Temple's bound for H₇⁶⁺ as a piece of the body-centred cubic lattice

Nuclei 1–7, each of charge 1, are fixed at (0,0,0), (0,0,2), (0,2,2), (1,1,1), (1,1,3), (2,0,2) and (2,2,2), in units of 2/√3. An electron in ℝ³, at distances r₁, …, r₇ from them, has H = −½Δ − 1/r₁ − … − 1/r₇ in atomic units. We enclose its ground energy E from a trial function's mean ⟨H⟩ and variance σ².

Bounds are rounded outwards (lower ones down, upper ones up), and gaps come from the printed numbers. Each basis's ⟨H⟩ and Eckart's numerator are rounded up, and ρ and Eckart's denominator down.

The point group Cs makes the sites within {3,6} equivalent. The distances, which the sums use unrounded, are
site | to 1 | to 2 | to 3 | to 4 | to 5 | to 6 | to 7 | others' charge/distance, summed | ⟨H⟩ in its 1s orbital
1 | 0 | 2.31 | 3.27 | 2 | 3.83 | 3.27 | 4 | 2.06 | −2.51
2 | 2.31 | 0 | 2.31 | 2 | 2 | 2.31 | 3.27 | 2.61 | −3.01
3 | 3.27 | 2.31 | 0 | 2 | 2 | 3.27 | 2.31 | 2.48 | −2.89
4 | 2 | 2 | 2 | 0 | 2.31 | 2 | 2 | 2.93 | −3.28
5 | 3.83 | 2 | 2 | 2.31 | 0 | 2 | 2 | 2.69 | −3.07
7 | 4 | 3.27 | 2.31 | 2 | 2 | 2.31 | 0 | 2.42 | −2.84

The ground state has no node, so the group leaves it unchanged, and all trial functions below are invariant too. If ρ is at most the next level of that symmetry, then ⟨(H−E)(H−ρ)⟩ ≥ 0, so E ≥ ⟨H⟩ − σ²/(ρ − ⟨H⟩) once ⟨H⟩ < ρ. Birman–Schwinger with N Sturmian shells on each of the 7 sites and a bounded tail certifies these floors under the first three such levels:
N | lowest | second | third | time
2 | −4.68 | −4.54 | −4.51 | 20 ms
4 | −3.73 | −3.10 | −3.01 | 40 ms
6 | −3.68 | −3.00 | −2.91 | 0.1 s
8 | −3.68 | −2.98 | −2.90 | 0.7 s
10 | −3.670 | −2.974 | −2.889 | 3.1 s
So take ρ = −2.98.

As a first trial function u, add up
−e^(−0.15r₁²) + e^(−1.2r₁²);
5e^(−1.2r₂²);
4e^(−1.2rᵢ²) for i = 3,6;
3e^(−0.15r₄²) + 10e^(−1.2r₄²);
e^(−0.15r₅²) + 6e^(−1.2r₅²);
4e^(−1.2r₇²).
With T = −½Δ and V = T − H, normalized u has ⟨T⟩ = 0.543, ⟨V⟩ = 3.995, ‖Tu‖² = 1.155, 2⟨Tu,Vu⟩ = 5.806 and ⟨V²⟩ = 17.440. So ⟨H⟩ is in [−3.452, −3.451] and σ² = ‖Hu‖² − ⟨H⟩² ≈ 1.155 − 5.806 + 17.440 − 11.914, from unrounded integrals, is at most 0.876, which gives E ≥ −3.452 − 0.876/0.471 ≥ −5.32.

Now give each site Gaussians with exponents 0.03×2.5ʲ, j = 0–31 for s, 1–10 for p, 1–6 for d and 2–4 for f, and keep their combinations of that symmetry; the interval integrals take 20 s. Temple uses the Ritz vector, and Lehmann's bound is Temple's maximized over the basis, which grows in j or in angular momentum, whichever gives the smaller σ². The split is the percentage of σ² within 0.1 of a site, from 0.1 to 1, and beyond 1 (uncertified).
basis | size | ⟨H⟩ | σ² ≤ | split | Temple | Lehmann | its gap/(−E)
s, j≤3 | 24 | −3.556 | 0.662 | 29/50/21 | −4.71 | −4.64 | 30%
s, j≤6 | 42 | −3.598 | 0.449 | 53/23/24 | −4.33 | −4.24 | 18%
s, j≤10 | 66 | −3.601 | 0.236 | 24/29/47 | −3.99 | −3.91 | 8.4%
sp, j≤10 | 196 | −3.6641 | 0.0593 | 81/8/11 | −3.751 | −3.746 | 2.2%
sp, j≤15 | 226 | −3.6641 | 0.0162 | 32/29/39 | −3.688 | −3.684 | 0.54%
spd, j≤15 | 346 | −3.66641 | 0.00521 | 96/2/2 | −3.6741 | −3.6738 | 0.20%
spd, j≤20 | 376 | −3.666417 | 0.000703 | 75/13/12 | −3.66745 | −3.66735 | 0.025%
spd, j≤25 | 406 | −3.666417 | 0.000253 | 29/36/35 | −3.66679 | −3.66670 | 0.0077%
spdf, j≤25 | 487 | −3.6664310 | 7.08×10⁻⁵ | 78/15/7 | −3.666535 | −3.666527 | 0.0026%
spdf, j≤31 | 523 | −3.6664310 | 2.24×10⁻⁵ | 30/47/23 | −3.666464 | −3.666458 | 0.00074%
In the last row Temple's bound is 2.24×10⁻⁵/0.686 ≈ 3.3×10⁻⁵ under ⟨H⟩, and beats the Sturmian floor −3.670.

Raising the top exponent from 27940 to 2.7×10⁶ divides σ² by 7.4 and lifts Temple's bound by 0.0067, while the unrounded ⟨H⟩ moves by 7×10⁻⁹. A missing cusp costs variance in proportion to (charge × ψ)² at the site. The best ψ has |ψ| = 0.066 at {1}, |ψ| = 0.25 at {2}, |ψ| = 0.21 at {3,6}, |ψ| = 0.43 at {4}, |ψ| = 0.30 at {5} and |ψ| = 0.18 at {7}, which, counting every site, predicts shares of 1%, 14%, 19%, 40%, 19% and 7%; within 0.1 of the sites, the row spd, j≤15 has 1%, 14%, 19%, 40%, 19% and 7%.

Leaving out some of the 523 functions moves the two unrounded bounds as follows:
left out | ⟨H⟩ rises by | Lehmann falls by
j>10 | 6.3×10⁻⁶ | 0.067
exponents up to 0.075 | 5.6×10⁻⁸ | 9.8×10⁻⁷
p | 0.0010 | 0.016
d | 0.00092 | 0.0050
f | 1.3×10⁻⁵ | 0.00016
those on {1} | 0.00034 | 0.00080
those on {2} | 0.0037 | 0.0096
those on {3,6} | 0.0055 | 0.040
those on {4} | 0.011 | 0.020
those on {5} | 0.0056 | 0.0068
those on {7} | 0.0020 | 0.0044

The second level's floor from N = 2, −4.54, is under E itself and can't serve as ρ. With ρ = −3.1 from N = 4, Temple's last gap would be 4.0×10⁻⁵ in place of 3.3×10⁻⁵. Lehmann's method with two levels under ρ = −2.89 gives E ≥ −3.666455. Its floor for the second level of this symmetry, with the second Ritz value, puts that level in [−2.96884, −2.96824], which is [0.69759, 0.69822] above E. By Eckart's inequality, at most (⟨H⟩ − E)/(ρ − E) ≤ 2.4×10⁻⁵/0.686 ≤ 3.5×10⁻⁵ of the last Ritz vector's squared norm lies outside the true state. Altogether −3.666455 ≤ E ≤ −3.666431.